Bounds on the lowest ²B₂ and ⁴B₂ levels of HeH₄³⁺ (zigzag, R = 2 bohr)

Three electrons move in the continuum around fixed nuclei: H(1), H(2), He, H(3) and H(4) form a planar zigzag with bonds R and angles of 120°, where R = 2. In atomic units Ĥ = h₁ + h₂ + h₃ + 1/r₁₂ + 1/r₁₃ + 1/r₂₃, with h = −∇²/2 − 1/r_H(1) − 1/r_H(2) − 2/r_He − 1/r_H(3) − 1/r_H(4). Energies omit the nuclear repulsion, 2·1/2 + 2·2/2 + 1/3.464 + 2·2/3.464 + 2·1/5.292 + 1/6.928 ≈ 4.966. The point group is C2v, with H(1) at (0, −3.46, −0.33), H(2) at (0, −1.73, 0.67) and He at (0, 0, −0.33) and the others placed by symmetry. In each of the sectors ²B₂ (transforming like y) and ⁴B₂, the levels are E₀ ≤ E₁ ≤ …, with each multiplet counted once. Enclose E₀.

Bounds are rounded outwards (lower ones and ρ down, upper ones up). Percentage gaps come from the printed numbers.

The simplest bound unites the centres. With the hydrogen-like g_A = −∇²/2 − 6/r_A, h = (1/6)g_H(1) + (1/6)g_H(2) + (1/3)g_He + (1/6)g_H(3) + (1/6)g_H(4), so dropping the repulsion and filling each g's shells gives at least −40.5 for doublets (1s² 2s) and −27 for quartets (1s 2s 2p). The states of h below −0.738 are counted by the eigenvalues above 1 of its Birman–Schwinger kernel. Expanding that in 1925 Sturmians, with a bound on the rest, shows that eigenvalue number 34 is at most 0.987, so there are only 33: 14×a₁ + 8×b₂ + 7×b₁ + 4×a₂. Gaussian orbitals |i⟩ approximate those, and 2×b₂ + 3×a₁ + b₁ more allow for correlation. Bounds on their residuals prove h ≥ Σ eᵢ|i⟩⟨i| − 0.738(1 − P), where P projects on all 39. These are the main ones used below, with their radius about the centre of charge, their mean inverse distance from each kind of centre (which shows where they sit) and their e:

orbital | √⟨r²⟩ | ⟨1/r_H(1)⟩ | ⟨1/r_H(2)⟩ | ⟨1/r_He⟩ | e
1a₁ | 0.922 | 0.29 | 0.52 | 1.97 | −3.597
1b₂ | 2.18 | 0.38 | 0.73 | 0.54 | −2.413
2a₁ | 2.29 | 0.38 | 0.71 | 0.64 | −2.299
3a₁ | 2.63 | 0.43 | 0.43 | 0.51 | −1.898
1b₁ | 2.0 | 0.28 | 0.43 | 0.63 | −1.838
2b₂ | 3.4 | 0.62 | 0.42 | 0.37 | −1.722
4a₁ | 2.9 | 0.39 | 0.34 | 0.59 | −1.563
3b₂ | 2.7 | 0.32 | 0.46 | 0.50 | −1.525
1a₂ | 3.0 | 0.31 | 0.40 | 0.39 | −1.426
4b₂ | 3.8 | 0.28 | 0.33 | 0.30 | −1.129

Without repulsion a configuration has its bare energy, the sum of its e. Bazley's projection restores part of the repulsion: by Cauchy–Schwarz, 1/r₁₂ is at least the operator that is (Q r₁₂ Q)⁻¹ on a set Q of orbital pairs and 0 elsewhere. One use of it is to split Ĥ into pairs, as half the sum of hᵢ + hⱼ + 2/rᵢⱼ. Each term is then above −5.144 (³B₂) as a triplet and −5.415 (¹A₁) as a singlet. That gives (3/4)(−5.144 − 5.415) ≥ −7.920 for doublets, which have on average 3/2 pairs of each kind, and (3/2)(−5.144) ≥ −7.716 for quartets, whose three pairs are all triplets. With the three projected repulsions kept together, a state with an electron outside P is only known to lie above the other two electrons' bound plus that electron's −0.738. That is a ceiling on the bounds, at −6.197 − 0.738 = −6.935 for doublets and −5.555 − 0.738 = −6.293 for quartets. With all pairs in Q, the sectors with the lowest bounds are:

sector | lowest configuration | bare | configurations | E₀ ≥
²B₂ | (1a₁)² 1b₂ | −3.597 − 3.597 − 2.413 = −9.607 | 5108 | −7.740
²A₁ | (1a₁)² 2a₁ | −3.597 − 3.597 − 2.299 = −9.493 | 5332 | −7.636
²B₁ | (1a₁)² 1b₁ | −3.597 − 3.597 − 1.838 = −9.032 | 4768 | −7.116
²A₂ | (1a₁)² 1a₂ | −3.597 − 3.597 − 1.426 = −8.620 | 4552 | −6.955
⁴B₂ | 1a₁ 1b₂ 2a₁ | −3.597 − 2.413 − 2.299 = −8.309 | 2364 | −7.162
⁴A₁ | 1a₁ 2a₁ 3a₁ | −3.597 − 2.299 − 1.898 = −7.794 | 2343 | −6.714
⁴A₂ | 1a₁ 1b₂ 1b₁ | −3.597 − 2.413 − 1.838 = −7.848 | 2200 | −6.570
⁴B₁ | 1a₁ 2a₁ 1b₁ | −3.597 − 2.299 − 1.838 = −7.734 | 2232 | −6.496

The next bare energies in ²B₂ are (1a₁)² 2b₂ at −8.916, (1a₁)² 3b₂ at −8.719 and (1a₁)² 4b₂ at −8.323. The next bare energies in ⁴B₂ are 1a₁ 1b₂ 3a₁ at −7.908, 1a₁ 2a₁ 2b₂ at −7.618 and 1a₁ 1b₂ 4a₁ at −7.573. With Q limited to pairs of the lowest orbitals (66 s in all), the ceiling and the first two levels' bounds are:

orbitals | ²B₂ ceiling | E₀ ≥ | E₁ ≥ | ⁴B₂ ceiling | E₀ ≥ | E₁ ≥
2 | −7.034 | −8.019 | −7.884 | −6.635 | −7.884 | −7.620
3 | −7.015 | −8.000 | −7.824 | −6.318 | −7.479 | −7.219
4 | −7.013 | −7.998 | −7.820 | −6.317 | −7.205 | −7.200
6 | −7.009 | −7.824 | −7.797 | −6.309 | −7.196 | −7.135
9 | −6.992 | −7.804 | −7.384 | −6.303 | −7.187 | −6.957
13 | −6.989 | −7.799 | −7.381 | −6.302 | −7.179 | −6.746
33 | −6.977 | −7.783 | −7.287 | −6.297 | −7.171 | −6.735
36 | −6.956 | −7.760 | −7.264 | −6.294 | −7.164 | −6.730
39 | −6.935 | −7.740 | −7.242 | −6.293 | −7.162 | −6.727

For a normalized ψ of K symmetrized correlated Gaussians, λ = ⟨Ĥ⟩ is an upper bound and r = (Ĥ − λ)ψ is the residual. If λ < ρ ≤ E₁, then (Ĥ − E₀)(Ĥ − ρ) ≥ 0, which gives Temple's E₀ ≥ λ − ‖r‖²/(ρ − λ). Even with half its kinetic energy, h is certified to stay above −6.8. So with T the electrons' kinetic energy and any s > 0, Ĥ + c ≥ (T + s)/2 for c = 20.4 + s/2. Dividing the product by Ĥ + c discounts the residual's short wavelengths, and gives the weighted bound E₀ ≥ λ − μ(ρ + c)/(ρ − λ) for a certified μ ≥ 2⟨r|(T + s)⁻¹|r⟩. Both norms are rounded up far enough to cover the rounding of λ.

²B₂ has ρ = −7.242, s = 5 and c = 22.9:

K | λ | ‖r‖² | μ | Temple's bound | weighted bound | seconds
2 | −7.419 | 6.73 | 0.227 | −45.5 | −27.501 | 0.2
4 | −7.518 | 5.18 | 0.129 | −26.3 | −14.837 | 0.5
8 | −7.585 | 4.27 | 0.0835 | −20.1 | −11.397 | 1.1
16 | −7.622 | 3.39 | 0.0395 | −16.55 | −9.250 | 3.0
32 | −7.641 | 2.21 | 0.0164 | −13.18 | −8.285 | 8.9
64 | −7.648 | 1.33 | 0.00602 | −10.93 | −7.881 | 32
128 | −7.6511 | 0.755 | 0.00170 | −9.50 | −7.7162 | 130

In the last row ρ − λ = 0.4091, so the weighted bound subtracts 0.00170·15.658/0.4091 ≤ 0.0651.

⁴B₂ has ρ = −6.727, s = 5 and c = 22.9:

K | λ | ‖r‖² | μ | Temple's bound | weighted bound | seconds
2 | −6.912 | 5.77 | 0.218 | −38.2 | −25.970 | 0.3
4 | −7.022 | 4.19 | 0.0994 | −21.3 | −12.472 | 0.5
8 | −7.084 | 3.04 | 0.0552 | −15.60 | −9.585 | 1.2
16 | −7.114 | 2.41 | 0.0252 | −13.35 | −8.168 | 3.1
32 | −7.127 | 1.53 | 0.00900 | −10.96 | −7.491 | 9.2
64 | −7.131 | 0.847 | 0.00298 | −9.23 | −7.251 | 32
128 | −7.1325 | 0.474 | 0.000795 | −8.31 | −7.1643 | 130

In the last row ρ − λ = 0.4055, so the weighted bound subtracts 0.000795·16.173/0.4055 ≤ 0.0318.

Here are the lower bounds together. In brackets is each one's gap to the best upper bound, relative to the ionization energy (the ion's ground energy, from a separate trial function, less this level's upper bound: −6.120 + 7.651 = 1.531 for ²B₂) and the mean electron repulsion (1.058 for ⁴B₂).

method | ²B₂ | ⁴B₂
united centres | −40.5 (2146%) | −27 (1878%)
bare | −9.607 (128%) | −8.309 (111%)
pairs | −7.920 (18%) | −7.716 (55%)
Bazley, 39 orbitals | −7.740 (5.8%) | −7.162 (2.8%)
Temple | −9.50 (121%) | −8.31 (111%)
weighted | −7.7162 (4.3%) | −7.1643 (3.0%)
E₀ ∈ | [−7.7162, −7.6511] | [−7.162, −7.1325]

⁴B₂ − ²B₂ is in [0.4891, 0.5837], and the first row whose bound on ⁴B₂ proves that order is "Bazley, 39 orbitals". Adding at least 4.965 for the centres puts ²B₂ above −2.752, at least 0.595 above separated ground-state He + H + H⁺ + H⁺ + H⁺ (at most −(2 − 5/16)² − 1/2 ≤ −3.347, by a screened 1s² trial function). Adding at least 4.965 for the centres puts ⁴B₂ above −2.197, at least 0.803 above separated ground-state He⁺ + H + H + H⁺ + H⁺ (−2 − 1/2 − 1/2 = −3). The lowest doublet is ²B₂, as the same methods give ²A₁ ≥ −7.636, ²B₁ ≥ −7.116 and ²A₂ ≥ −6.955. The lowest quartet is ⁴B₂, as the same methods give ⁴A₁ ≥ −6.714, ⁴A₂ ≥ −6.570 and ⁴B₁ ≥ −6.496. The last trial functions have these means, which are not bounds (Σ runs over the electrons or their pairs, and equivalent centres are averaged):

state | kinetic energy | r₁₂ | Σ1/rᵢⱼ | Σ1/r_H(1) | Σ1/r_H(2) | Σ1/r_He
²B₂ | 3.447 | 2.53 | 1.636 | 1.058 | 1.703 | 3.606
⁴B₂ | 3.584 | 3.40 | 1.058 | 1.196 | 1.782 | 2.909